Four particles with a Gaussian well in one dimension: the lowest level of each permutation symmetry

Four particles of equal mass move in the one-dimensional continuum at zero total momentum, with H = Σpᵢ²/2m + Σv(rᵢⱼ) over 6 pairs and v(r) = −4 exp(−r²). Units are ħ = m = 1. Functions of their positions are sorted by Young diagrams, from the symmetric [4] to the antisymmetric [1,1,1,1]. Bound the bottom E of the spectrum for each diagram. Which orderings follow?

Bounds and ranges are rounded outwards (lower ends down, upper ends up). Gaps come from the printed numbers.

Pairs. At zero total momentum H is the sum over pairs of ap² + v with a = 2/4 (Hall–Post), so an even pair is above that operator's lowest even level, and an odd pair above its lowest odd one (0 if there is none). These are at least −2.775 and −0.784. On average, even pairs outnumber odd ones by the diagram's content, Σ(column − row).
Stars. H is also half the sum, over each choice of a central particle, of the others moving independently around it in ap² + v with a = 1/3 (Lévy-Leblond). They must fill its levels as if each column of the diagram were one kind of fermion. Let Fₙ be the sum of the lowest n, and F′ₙ the same for particles that must vanish at the centre, which see each odd level twice. A column of length n then contributes [(4 − n)Fₙ + nF′ₙ₋₁]/2. The lowest states are at or above −2.972, −1.208, −0.138 and −0.001 (just under the continuum).
diagram | content | even, odd pairs | pairs: E ≥
[4] | 6 | 6, 0 | −16.65
[3,1] | 2 | 4, 2 | −12.67
[2,2] | 0 | 3, 3 | −10.68
[2,1,1] | −2 | 2, 4 | −8.69
[1,1,1,1] | −6 | 0, 6 | −4.71
Stars beat pairs for none of these; for [1,1,1,1] they give 2 F′₃ ≥ −4.84.

Upper bounds come from one determinant for each column, a product that has exactly that symmetry because the columns fill nested sets of oscillator orbitals, the lowest being exp(−r²/2s). With Q quanta, their internal kinetic energy is (Q + 1.5)/2s, and their potential energy is a sum of Talmi integrals Iₖ, the means of v in the densities r²ᵏ exp(−r²/2s). As v is concave in r², any tangent α + λr² lies above it, and that solvable problem bounds E from the same side (envelope theory). The gap to the best lower bound is relative to the size of the lower bound.
diagram | Q | ⟨V⟩ | s | E ≤ | envelope: E ≤ | gap
[4] | 0 | 6I₀ | 0.236 | −16.60 | −15.90 | 0.30%
[3,1] | 1 | 4I₀ + 2I₁ | 0.278 | −12.45 | −10.96 | 1.7%
[2,2] | 2 | (11/4)I₀ + (5/2)I₁ + (3/4)I₂ | 0.329 | −8.75 | −6.42 | 18%
[2,1,1] | 3 | (15/8)I₀ + (33/8)I₁ − (15/8)I₂ + (15/8)I₃ | 0.421 | −6.03 | −2.34 | 31%
[1,1,1,1] | 6 | (475/64)I₁ − (159/16)I₂ + (465/32)I₃ − (175/16)I₄ + (315/64)I₅ | 1.1 | −0.39 | – | 92%

What follows. The bounds order 10 of the 10 pairs of diagrams, through chains of these steps: [4] is below [3,1]; [3,1] is below [2,2]; [2,2] is below [2,1,1]; [2,1,1] is below [1,1,1,1]. The step from [4] to [3,1] costs between 3.93 and 4.20.